Relaxation rate of a facilitated spin chain with additive rates

In equilibrium the sites of an infinite chain independently hold 0 or 1, with probabilities 1/2 and 1/2. Site i is redrawn at a rate equal to the number of the sets {i + 1} and {i + 2} that hold only 1's. Bound the generator's gap Δ.

All bounds are rounded outwards (lower ones down, upper ones up). The percentage width comes from the printed bounds.

Minus the generator is H = Σhᵢ, where hᵢ = g(1 − average over site i), and the rate g depends on the context, which is written with a dot for that site. A site with 11 on its right is always mobile, so that string can spread to free any site, and only constants are invariant.

On 2 free sites (in parentheses) between fixed ones, the nonzero blocks of H are
(00,01,10,11)01: [[1,−1,0,0], [−1,2,0,−1], [0,0,1,−1], [0,−1,−1,2]]/2, characteristic polynomial x(x − 1)(2x² − 4x + 1), eigenvalues 0, (2 − √2)/2, 1, (2 + √2)/2
(00,01,10,11)10: [[2,−1,−1,0], [−1,3,0,−2], [−1,0,2,−1], [0,−2,−1,3]]/2, characteristic polynomial x(x − 1)(2x² − 8x + 7), eigenvalues 0, 1, (4 − √2)/2, (4 + √2)/2
(00,01,10,11)11: [[3,−2,−1,0], [−2,4,0,−2], [−1,0,3,−2], [0,−2,−2,4]]/2, characteristic polynomial x(x − 2)(x² − 5x + 5), eigenvalues 0, (5 − √5)/2, 2, (5 + √5)/2
(01,11)00: [[1,−1], [−1,1]]/2, eigenvalues 0, 1

On 3 free sites, the slowest blocks of H are
(000,001,010,011,100,101,110,111)01: [[1,−1,0,0,0,0,0,0], [−1,3,0,−1,0,−1,0,0], [0,0,2,−1,0,0,−1,0], [0,−1,−1,4,0,0,0,−2], [0,0,0,0,1,−1,0,0], [0,−1,0,0,−1,3,0,−1], [0,0,−1,0,0,0,2,−1], [0,0,0,−2,0,−1,−1,4]]/2, characteristic polynomial x(x − 1)(x − 2)(2x² − 4x + 1)(2x³ − 10x² + 12x − 3), eigenvalues 0, (2 − √2)/2, 0.340, 1, 1.32, …
(000,001,010,011,100,101,110,111)10: [[2,−1,−1,0,0,0,0,0], [−1,4,0,−2,0,−1,0,0], [−1,0,3,−1,0,0,−1,0], [0,−2,−1,5,0,0,0,−2], [0,0,0,0,2,−1,−1,0], [0,−1,0,0,−1,4,0,−2], [0,0,−1,0,−1,0,3,−1], [0,0,0,−2,0,−2,−1,5]]/2, characteristic polynomial x(x − 1)(x − 2)(2x² − 8x + 7)(2x³ − 14x² + 26x − 11), eigenvalues 0, 0.601, 1, (4 − √2)/2, 2, …

Upper bounds. A test function Σₓe^(ikx)uₓ gives Δ ≤ f/S, its Dirichlet form over its variance, per site. Below, [w] is 1 where the string w occurs and 0 elsewhere. For u = [000000] at k = 0, f sums probability × rate × |change|² over one direction of each move that contributes: 00000(1→0)01 1/256 × 1/2 × 4; 00000(1→0)10 1/256 × 1/2 × 1; 00000(1→0)11 1/256 × 1 × 1; 10000(1→0)01 1/256 × 1/2 × 1. S is the Fourier sum of the covariances at all distances. The best few distinct bounds from each length of string, with k the best multiple of π/2 or π/3 for each u:
u | mean | covariance at distance 0, 1, … | k | S | f | Δ ≤
[0] | 1/2 | 1/4 | 0 | 1/4 | 1/4 | 1
[00] | 1/4 | 3/16, 1/16 | 0 | 5/16 | 1/4 | 4/5
[01] | 1/4 | 3/16, −1/16 | π | 5/16 | 1/2 | 8/5
[000] | 1/8 | 7/64, 3/64, 1/64 | 0 | 15/64 | 1/8 | 8/15
[100] | 1/8 | 7/64, −1/64, −1/64 | π/2 | 9/64 | 3/32 | 2/3
[0000] | 1/16 | 15/256, 7/256, 3/256, 1/256 | 0 | 37/256 | 1/16 | 16/37
[00000] | 1/32 | 31/1024, 15/1024, 7/1024, 3/1024, … | 0 | 83/1024 | 1/32 | 32/83
[000000] | 1/64 | 63/4096, 31/4096, 15/4096, 7/4096, … | 0 | 177/4096 | 1/64 | 64/177
Optimizing u on 2, 3, 7, 9 sites (2, 4, 64, 256 parameters, 0.5 s) gives Δ ≤ 0.793, 0.511, 0.284, 0.249.

Lower bounds. Let εₘ be the least nonzero level of m consecutive terms with the worst fixed boundary. Terms more than 2 apart commute, so their products are ≥ 0, and ‖h‖ ≤ 2. Squaring the block and adding its translates, as Knabe did, then gives Δ ≥ (mεₘ − 2² × 2)/(m − 2), which no length below makes positive. More flexibly, a semidefinite program makes Σᵢⱼhᵢhⱼ/(m − |i − j|) − γΣhᵢ/m + Y⊗1 − 1⊗Y ≥ 0 on the block, where Y acts on the excited states of m − 1 terms, within each class of strings that they connect. Over all translates Y cancels and only distant products are missing, so H² ≥ γH and Δ ≥ γ.
m | largest matrix | εₘ ≥ | that boundary | unknowns in Y | γ | seconds
3 | 8 | 0.2928 | …01 | 19 | fails (≈ −0.16) | 0.02
4 | 16 | 0.2498 | …01 | 91 | fails (≈ −0.0020) | 0.04
5 | 32 | 0.2417 | …01 | 395 | 0.135 | 0.2
6 | 64 | 0.2240 | …01 | 1643 | 0.153 | 1
7 | 128 | 0.2159 | …01 | 6699 | 0.162 | 54
8 | 256 | 0.2086 | …01 | – | not run | 0.09

What mattered at m = 6. Each version of that inequality is limited by a worst block state (uncertified), whose products at distance 0, 1, … add up to about the best γ, in units of its energy. With Y = 0 it has 9, 9, 15, 24, 15, 28% of its energy on successive terms, whereas Y forces equal shares.
version | % of its energy in the leading contexts | products by distance | γ
Y = 0 | ·01: 69, ·10: 22, ·11: 9 | 1.090, −0.301, −0.948, 0.043, 0.031, 0.003 | none
no products beyond distance 2 | ·01: 60, ·11: 22, ·10: 18 | 1.219, −0.218, −1.038 | none
full | ·01: 60, ·11: 22, ·10: 18 | 1.216, −0.202, −0.945, 0.038, 0.042, 0.005 | 0.153

So 0.162 ≤ Δ ≤ 0.249, a width of 35% of the upper bound.